Rotational levels of ³²S³⁵Cl⁺ up to J = 80

For the ³Σ⁻ state of ³²S³⁵Cl⁺, with electron spin ignored, let ρ = r/(1.891 Å) > 0 be the scaled bond length and z = 1 − 1/ρ. At rotational quantum number J, in cm⁻¹,

H_J = 0.2823(−d²/dρ² + J(J + 1)/ρ²) + V, V = 414400z² − 528000z³ − 461000z⁴ − 1247000z⁵ + 21000000z⁶.

The constant B = 0.2823 belongs to the reduced mass 16.702 u. V was fitted to CCSD(T)/def2-TZVPP energies from 1.70 to 2.19 Å (rms error 3 cm⁻¹ about its unrounded minimum) and made to keep a single well outside that range; the rounded numbers define H_J.

Bound the lowest eigenvalue E(J) for J ≤ 80, and the rotational constant B₀ = 0.2823⟨1/ρ²⟩ of the J = 0 state. All claims are about this model, not about experiment.

Bounds, including the coefficients of linear ones, the range of B₀'s percentage change and any figure marked "at least", are rounded outwards (lower ones down, upper ones up). Gaps and percentages come from the printed numbers.

By Sturm's theorem V ≥ 312600(z − 0.0003)² − 0.12 for all z < 1. The right side is Kratzer's potential, 312600/ρ² − 625012.4/ρ + 312412.3. Its 1/ρ² term joins the centrifugal one, leaving a Coulomb problem at any J. With g = 312600/0.2823 = 1107332.62 and n = ½ + √(g + (J + ½)²),

E(J) ≥ 312600·0.9997²·(1 − g/n²) − 0.12.

At J = 0, n = 1052.798852 and E ≥ 296.6; at J = 80, n = 1055.873334 and E ≥ 2111.6. The curve 313000(z − 0.0005)² − 1, also under V and with its own g = 1108749.56, gives a lower bound β on the next level when n is raised by 1.

Trial functions ρ^p exp(−bρ) have rational moments. For J = 0 take p = 1209 and b = 1207, so that (2418 − k)⟨zᵏ⁺¹⟩ = (4 − 2k)⟨zᵏ⟩ + k⟨zᵏ⁻¹⟩ and ⟨z⟩ = 0.00165, ⟨z²⟩ = 0.000415105, ⟨z³⟩ = 1.37×10⁻⁶, ⟨z⁴⟩ = 5.15×10⁻⁷, ⟨z⁵⟩ = 1.42×10⁻⁹ and ⟨z⁶⟩ = 1.06×10⁻⁹. The kinetic energy is 0.2823·1207²/2417 = 170.157 and ⟨V⟩ = 172.019 − 0.723 − 0.237 − 0.002 + 0.022. The sum ε, rounded up below, is an upper bound, and with the variance σ² Temple's lower bound is ε − σ²/(β − ε).

J | Kratzer's bound | p | b | ε | σ² | β | Temple's bound
0 | 296.6 | 1209 | 1207 | 341.24 | 121 | 888 | 341.01
20 | 414.9 | 1209.3 | 1207 | 459.44 | 120 | 1005.9 | 459.21
40 | 757.9 | 1207.3 | 1204 | 802.38 | 121 | 1347.8 | 802.15
60 | 1324.3 | 1205 | 1200 | 1368.95 | 122 | 1912.4 | 1368.72
80 | 2111.6 | 1201.3 | 1194 | 2157.26 | 123 | 2697.1 | 2157.02

At J = 80 the gap between the bounds, relative to the rotational energy 1816, is 2.5% with Kratzer's curve (200 ms) and 0.013% with Temple's (60 ms, given β). Mixing in the powers ρ^(p−2) to ρ^(p+2) gives [2157.19417, 2157.19428], or 6.1×10⁻⁶% (5 ms, given β, p and b), and with ρ^(p−4) to ρ^(p+4) the gap is 5.5×10⁻⁸% (6 ms). Those nine functions give 341.177006 ≤ E(0) ≤ 341.177007, 459.373505 ≤ E(20) ≤ 459.373506, 802.320076 ≤ E(40) ≤ 802.320078, 1368.885659 ≤ E(60) ≤ 1368.885660 and 2157.194261 ≤ E(80) ≤ 2157.194262.

H_J is linear in λ = J(J + 1), so E is a minimum of linear functions and concave in λ. It lies above the chord from λ = 0 to 6480, and below the line given by the J = 0 trial function, whose ⟨1/ρ²⟩ is 2414²/(2418·2417). For all 81 values of J at once,

341.177 + 0.280249λ ≤ E(J) ≤ 341.24 + 0.281484λ.

At J = 40 (λ = 1640) this reads 800.78536 ≤ E ≤ 802.87376. The chord loses 1.5 there, against 44 for Kratzer's curve.

B₀ is the slope at λ = 0, so it lies between the slopes of the chords on either side. The operator is just as well defined for the unphysical λ = ±¼. Thirteen functions give E ≥ 341.106631491 at λ = −¼, E ≤ 341.177006819 at 0 and E ≥ 341.247382121 at ¼, so 0.28150120 ≤ B₀ ≤ 0.28150132. Zero-point motion thus changes the rotational constant of ³²S³⁵Cl⁺ by −0.2830% to −0.2829%. Dunham's first-order estimate, with ω = 2√(0.2823·414400) and a₁ = −528000/414400 − 2, is B + 3B²(1 + a₁)/ω = 0.28150519, too high by at least 3.8×10⁻⁶.

Concavity also makes the rigid rotor E(0) + B₀λ an upper bound. Its certified excess, beside the usual centrifugal estimate (0.2823²/414400)λ², is:

J | excess | estimate
20 | [0.034004, 0.034057] | 0.0339235
40 | [0.51889, 0.51910] | 0.51724
60 | [2.58573, 2.58618] | 2.57611
80 | [8.11052, 8.11130] | 8.0752

At J = 80 the estimate is too low by at least 0.035.

Gaps and ratios use the printed bounds unless stated. Intermediate decimals and uncertified values are each rounded from full precision.